Local energies of the spin-1 Ising chain with single-ion anisotropy and a field along x

Each site n ∈ ℤ has a spin Sₙ of length 1 (ħ = 1), and

H = Σₙ [SᶻₙSᶻₙ₊₁ + 2 (Sᶻₙ)² − 1.5 Sˣₙ].

Bound the ground-state energy per site, e, by Barta's inequality with Jastrow functions.

Bounds are rounded outwards (lower ones down, upper ones and ⟨H⟩ up), but values after ≈ are rounded to the nearest. Gaps come from the printed bounds.

No off-diagonal element in the z basis is positive. The ground state is then nonnegative, so for any ψ > 0, e is an average of the local energy Hψ/ψ per site over configurations, and at least its minimum. For spins of length s and z component m, put ψ = φ Π √binomial(2s, s + m). A step from m to m ± 1 then contributes s ∓ m in place of a square root. In patterns, +, 0 and − are m = 1, 0 and −1.

For φ = 1 the local energy is 1.5 on the repeated pattern +, −1.5 on 0, −0.5 on +0, 1/6 on ++0, −5/6 on +00 and −1 on +000, and a search of all patterns finds nothing lower than −1.5.

For φ = Πₙ u^((Sᶻₙ)²), lowering Sᶻₙ multiplies φ by u^(−2Sᶻₙ + 1) (with the values before the move).

pattern | local energy | at u = 5/7
+ | 3 − 1.5u⁻¹ | 0.9000
0 | −1.5u | −1.0714
+0 | 1 − 0.75(u⁻¹ + u) | −0.5857
+− | 1 − 1.5u⁻¹ | −1.1000
+0+− | 1 − 1.125u⁻¹ − 0.375u | −0.8429

Each piece of the local energy depends on at most two consecutive spins, so a configuration is a path through overlapping words, and the lowest is a cycle. The table shows a few, including the lowest from a search of them all, the pattern +−, so e ≥ −1.1. In units of 1/70, the pieces that depend on a word's last spin and on none later add up to 63 on ++, −75 on +0, −77 on +−, −7 on 0+, −75 on 00, −7 on 0−, −77 on −+, −75 on −0, 63 on −−. Each is at least −77.

For φ = Πₙ u^((Sᶻₙ)²) v^(SᶻₙSᶻₙ₊₁), lowering Sᶻₙ multiplies φ by u^(−2Sᶻₙ + 1) v^(−Sᶻₙ₋₁ − Sᶻₙ₊₁).

pattern | local energy | at u = 4/7, v = 5/6
+ | 3 − 1.5u⁻¹v⁻² | −0.7800
0 | −1.5u | −0.8571
+0 | 1 − 0.75u⁻¹ − 0.375(uv⁻² + uv²) | −0.7699
+− | 1 − 1.5u⁻¹v² | −0.8229
+000 | 0.5 − 0.375(u⁻¹ + uv⁻¹ + u + uv) | −0.8063

With words of three spins, the search finds no cycle below the pattern 0, so e ≥ −6/7 ≈ −0.8571.

A matrix-product state of bond dimension 8 gives e ≤ −0.812240. Each row below optimizes one factor for every product of z components of its type and of even degree. The factors printed above were simplified, so a row of the same type can do better. A gap is the distance to −0.812240 as a fraction of that bound's depth below the infinite-temperature energy of 4/3.

products | factors | e ≥ | gap | some lowest patterns | ⟨H⟩ in ψ | time
one site | 1 | −1.082 | 13% | 0, +− | −0.739 | 0.01 s
pairs, distance ≤ 1 | 2 | −0.845 | 1.5% | +, 0, +− | −0.81141 | 0.01 s
pairs, distance ≤ 2 | 3 | −0.828 | 0.73% | 0, +−, ++−− | −0.81204 | 0.01 s
pairs, distance ≤ 3 | 4 | −0.826 | 0.64% | 0, +−, +−0 | −0.81210 | 0.04 s
pairs, distance ≤ 4 | 5 | −0.825 | 0.59% | 0, +−0, +++− | not computed | 0.2 s
degree ≤ 4, distance ≤ 2 | 8 | −0.8133 | 0.049% | 0, +−, +00− | −0.81223 | 0.06 s
degree ≤ 4, distance ≤ 3 | 17 | −0.81239 | 0.0070% | 0, +0, +− | −0.81224 | 0.1 s

So local energies and that state give −0.81239 ≤ e ≤ −0.812240. The lower bound comes from the optimized factors of the row “degree ≤ 4, distance ≤ 3”, by a separate certificate that is not printed. For comparison, locally translation-invariant density matrices on four spins give e ≥ −0.812336 (0.1 s), a gap of 0.000096, which is 1.6 times narrower than the 0.000150 of local energies. Altogether, with those density matrices, −0.812336 ≤ e ≤ −0.812240.